Cluster expansion of a lattice gas on the compressed body-centred tetragonal lattice: how to share the energy among clusters

The infinite compressed body-centred tetragonal lattice consists of the integer points (x, y, z) with all three coordinates even or all odd, with metric R² = 2x² + 2y² + z². Each site has an occupation n = 0 or 1, and H = Σ V nᵢnⱼ + Σ W nᵢnⱼnₖ − Σ μ nᵢ, counting each pair once, with couplings labelled by symmetry class. W acts on every image of the triangle (0,0,0), (1,1,1), (0,0,2) (4 per site).

class | R² | example | pairs per site
1 | 4 | (0,0,0) to (0,0,2) | 1
2 | 5 | (0,0,0) to (1,1,1) | 4

Bound the ground-state energy per site, E₀, for (V₁, V₂, W, μ) = (5, 3, −1, 2), (5, 2, 2, 27) and (12, −4, 3, 8).

With spatial averages θ = ⟨n⟩, P = ⟨nᵢnⱼ⟩ and T = ⟨nᵢnⱼnₖ⟩, the energy per site is E = V₁P₁ + 4V₂P₂ + 4WT − μθ. If a cluster's energy ε averages to E over its symmetry images, then E₀ ≥ min ε. Equal shares divide each coefficient by the number of such terms in the cluster. Optimized shares, from a linear program, move weight between terms that are congruent under the lattice's symmetries. Consistent marginals also allow differences of congruent products that are not in H, which average to zero too. Every bound is checked exactly on all states. The clusters need not be nested, and a site's letter also stands for its value.

sites | cluster | terms in θ, P₁, P₂, T | states up to symmetry
6 | a (1,1,−1), b (0,0,0), c (2,0,0), d (0,2,0), e (2,2,0), f (1,1,1) | 6, 1, 8, 4 | 18
8 | a (1,−1,−1), b (1,1,−1), c (0,0,0), d (2,0,0), e (1,−1,1), f (1,1,1), g (0,0,2), k (2,0,2) | 8, 4, 12, 8 | 55
10 | a (0,0,−2), b (2,0,−2), c (1,−1,−1), d (1,1,−1), e (0,0,0), f (2,0,0), g (1,−1,1), k (1,1,1), l (0,0,2), m (2,0,2) | 10, 6, 16, 12 | 204
12 | a (0,0,−2), b (2,0,−2), c (1,−1,−1), d (1,1,−1), e (0,0,0), f (2,0,0), g (1,−1,1), k (1,1,1), l (0,0,2), m (2,0,2), o (1,−1,3), p (1,1,3) | 12, 8, 20, 16 | 666

The 6-site cluster can be checked by hand. The table below lists its states up to symmetry, with their sums of the terms in θ, P₁, P₂, T, and their energies.
For (5, 3, −1, 2), equal shares for (θ, P₁, P₂, T) are (−1/3, 5, 3/2, −1), which gives ε₁ ≥ −4/3. Adding −(1/3)(a + f) + (1/6)(b + c + d + e), which averages to 0, gives ε₁′ ≥ −2/3.
For (5, 2, 2, 27), equal shares are (−9/2, 5, 1, 2), which gives ε₂ ≥ −37/2. Adding −(29/6)(a + f) + (29/12)(b + c + d + e), which averages to 0, gives ε₂′ ≥ −41/3.
For (12, −4, 3, 8), equal shares are (−4/3, 12, −2, 3), which gives ε₃ ≥ −44/3. Adding −(20/3)(a + f) + (10/3)(b + c + d + e), which averages to 0, gives ε₃′ ≥ −8.

abcdef | sums of its terms | 6ε₁ | 6ε₁′ | 2ε₂ | 12ε₂′ | 3ε₃ | ε₃′
000000 | 0, 0, 0, 0 | 0 | 0 | 0 | 0 | 0 | 0
000001 | 1, 0, 0, 0 | −2 | −4 | −9 | −112 | −4 | −8
000010 | 1, 0, 0, 0 | −2 | −1 | −9 | −25 | −4 | 2
000011 | 2, 0, 1, 0 | 5 | 4 | −16 | −125 | −14 | −8
000110 | 2, 0, 0, 0 | −4 | −2 | −18 | −50 | −8 | 4
000111 | 3, 0, 2, 0 | 12 | 12 | −23 | −138 | −24 | −8
001100 | 2, 0, 0, 0 | −4 | −2 | −18 | −50 | −8 | 4
001101 | 3, 0, 2, 0 | 12 | 12 | −23 | −138 | −24 | −8
001110 | 3, 0, 0, 0 | −6 | −3 | −27 | −75 | −12 | 6
001111 | 4, 0, 3, 0 | 19 | 20 | −30 | −151 | −34 | −8
011110 | 4, 0, 0, 0 | −8 | −4 | −36 | −100 | −16 | 8
011111 | 5, 0, 4, 0 | 26 | 28 | −37 | −164 | −44 | −8
100001 | 2, 1, 0, 0 | 26 | 22 | −8 | −164 | 28 | −4
100011 | 3, 1, 2, 1 | 36 | 33 | −9 | −141 | 21 | −3
100111 | 4, 1, 4, 2 | 46 | 44 | −10 | −118 | 14 | −2
101101 | 4, 1, 4, 2 | 46 | 44 | −10 | −118 | 14 | −2
101111 | 5, 1, 6, 3 | 56 | 55 | −11 | −95 | 7 | −1
111111 | 6, 1, 8, 4 | 66 | 66 | −12 | −72 | 0 | 0

For (5, 3, −1, 2), take particles only where z ≡ 0 mod 3 (3-site cell, space group I4/mmm). Its moments (θ, P₁, P₂, T) are (1/3, 0, 0, 0), so E₀ ≤ −2/3. The table gives a lowest state of each cluster under equal shares, and its lower bounds. Gaps, in brackets, are relative to the ordering energy (a uniformly random configuration’s energy minus this one’s), 11/4 + 2/3 = 41/12. Consistent marginals gain nothing over optimized shares on these clusters. An entry “same” repeats the bound to its left.

sites | lowest state | equal | optimized
6 | 011110 | −4/3 (20%) | −2/3
8 | 11000011 | −1 (9.8%) | −2/3
10 | 0011000011 | −4/5 (3.9%) | −2/3
12 | 000011000011 | −2/3 | same

So E₀ = −2/3. On 6 sites equal shares pick 011110, which, averaged over the cluster's symmetries, gives ⟨b⟩ = 1 but ⟨a⟩ = 0, although these are congruent.

For (5, 2, 2, 27), take vacancies only where z ≡ 0 mod 3 (3-site cell, space group I4/mmm). Its moments are (2/3, 1/3, 1/3, 0), so E₀ ≤ −41/3. Gaps, in brackets, are relative to the ordering energy, −37/4 + 41/3 = 53/12. Consistent marginals gain nothing over optimized shares on these clusters.

sites | lowest state | equal | optimized
6 | 011111 | −37/2 (109%) | −41/3
8 | 11001111 | −181/12 (32%) | −41/3
10 | 1111001111 | −239/15 (51%) | −41/3
12 | 111100001111 | −74/5 (26%) | −41/3

So E₀ = −41/3.

For (12, −4, 3, 8), take particles only where x − z ≡ 0 mod 4 (2-site cell, space group C2/m). Its moments are (1/2, 0, 1/4, 0), so E₀ ≤ −8. Gaps, in brackets, are relative to the ordering energy, −7/2 + 8 = 9/2. Consistent marginals gain nothing over optimized shares on these clusters.

sites | lowest state | equal | optimized
6 | 011111 | −44/3 (148%) | −8
8 | 00001111 | −28/3 (30%) | −8
10 | 1111001111 | −52/5 (53%) | −8
12 | 111100001111 | −176/15 (83%) | −8

So E₀ = −8.

The linear programs for the two largest clusters took 0.1 s on 10 sites and 0.4 s on 12 sites.